How low can the lattice energy of rigid-ion BaCeN₂ be, over all crystal structures?

Ions are modelled as classical hard spheres with central point charges: Ba²⁺ of radius 1.4 Å, Ce⁴⁺ of radius 0.95 Å and N³⁻ of radius 1.45 Å. Two ions that don't overlap have the energy Z_i Z_j/r, with r in Å, so the unit is e²/(4πε₀ Å), about 14.4 eV. The radii only define a model, which needn't reproduce a real compound. Bound E₀, the infimum of the Ewald energy per formula unit over all periodic arrangements with the composition BaCeN₂, at any density and with any cell.

Bounds are rounded outwards (lower ones down, upper ones up). Gaps come from the printed bounds.

Onsager spreads each charge over its ion's surface. By Newton's theorem no pair energy changes, and the total with the self-energies Z²/(2R) is a nonnegative field energy. So E₀ ≥ −(4/1.4 + 16/0.95 + 18/1.45)/2 ≈ −(2.8571 + 16.8421 + 12.4138)/2 ≥ −16.06. Shells of like sign may overlap, since that only lowers their repulsion. So the cations' shells can grow by δ if the anions' shrink by δ. The best δ solves 4/(1.4 + δ)² + 16/(0.95 + δ)² = 18/(1.45 − δ)², and δ = 0.25 gives E₀ ≥ −(4/1.65 + 16/1.2 + 18/1.2)/2 ≈ −(2.4242 + 13.3333 + 15)/2 ≥ −15.38.

The contact distances are Ba–Ba 2.8, Ba–Ce 2.35, Ba–N 2.85, Ce–Ce 1.9, Ce–N 2.4, N–N 2.9, and the radius ratios are 0.97 and 0.66. Each structure type (or its antitype) below has its free parameters tuned within a range and is shrunk until ions touch. Only the nearest shells are listed.
type | N around Ba | N around Ce | touching, to 0.5% | volume (Å³) | E, at most
α-NaFeO₂ (c/a = 5.24) | 6 at 2.85, 2 at 4.35 | 6 at 2.40, 6 at 4.33 | Ba–N, Ce–N | 70.8 | −13.053
chalcopyrite (c/a = 1.5) | 4 at 2.85, 4 at 4.21 | 4 at 2.40, 4 at 4.49 | Ba–N, Ce–N | 104 | −12.219
γ-LiFeO₂ (c/a = 1.85) | 6 at 2.86, 8 at 4.69 | 2 at 2.40, 4 at 2.86 | Ba–N, Ce–N | 85.4 | −12.077
The first is R-3m (hexagonal axes) with a = 3.603 and c/a = 5.243, Ba at (0, 0, 0), Ce at (0, 0, 1/2), N at (0, 0, 0.23).
The α-NaFeO₂ type lies 2.327 above the better smearing bound. No shells overlap in it, so all of that is field energy.

More generally, replace each pair energy by a smooth h_ij(r) that is no larger beyond contact. If the matrix of Fourier transforms ĥ_ij(k) is positive semidefinite, the sum of h over all pairs and self-pairs is a sum of squares over k, so E₀ ≥ −[h_BaBa(0) + h_CeCe(0) + 2h_NN(0)]/2. A semidefinite program takes h_ij as a Gaussian-smoothed pair energy plus a polynomial in r² times a Gaussian, and interval arithmetic verifies it. Its dual is the relaxed optimum, a set of neighbour shells (uncertified, and counted only above 0.02 neighbours) that no crystal need have. Gaps are relative to the best lattice energy found.
method | N touching Ba | N touching Ce | h_BaBa(0), h_CeCe(0), h_NN(0) | lower bound | gap | seconds (per Gaussian width)
ionic radii | – | – | 2.857, 16.842, 6.207 | −16.06 | 23% | –
shifted radii | – | – | 2.424, 13.333, 7.500 | −15.38 | 18% | –
degree 3 | 4.53 | 10.8 | 2.326, 12.084, 6.777 | −13.982 | 7.1% | 0.7
degree 7 | 3.87 | 9.85 | 2.191, 11.902, 6.700 | −13.747 | 5.3% | 0.8
degree 15 | 3.76 | 9.72 | 2.179, 11.890, 6.691 | −13.726 | 5.2% | 2.2
degree 23 | 3.76 | 9.72 | 2.1791, 11.8891, 6.6903 | −13.725 | 5.1% | 4.5
So −13.725 ≤ E₀ ≤ −13.053.

nearest shells | relaxed optimum | α-NaFeO₂ type
Ba around Ba | 2.6 at 7.01, 9.67 at 8.94 | 6 at 3.60, 6 at 6.24
Ce around Ba | 3.89 at 3.66, 4.21 at 5.11 | 6 at 3.77, 6 at 5.22
N around Ba | 3.76 at 2.85, 10.5 at 5.18 | 6 at 2.85, 2 at 4.35
Ce around Ce | 9 at 3.12, 11.7 at 4.59 | 6 at 3.60, 6 at 6.24
N around Ce | 9.72 at 2.40, 28.3 at 4.63 | 6 at 2.40, 6 at 4.33
N around N | 10.1 at 3.12, 13.8 at 4.60 | 3 at 3.17, 6 at 3.60
Without the hard cores between like charges, the gap grows by less than a hundredth of itself.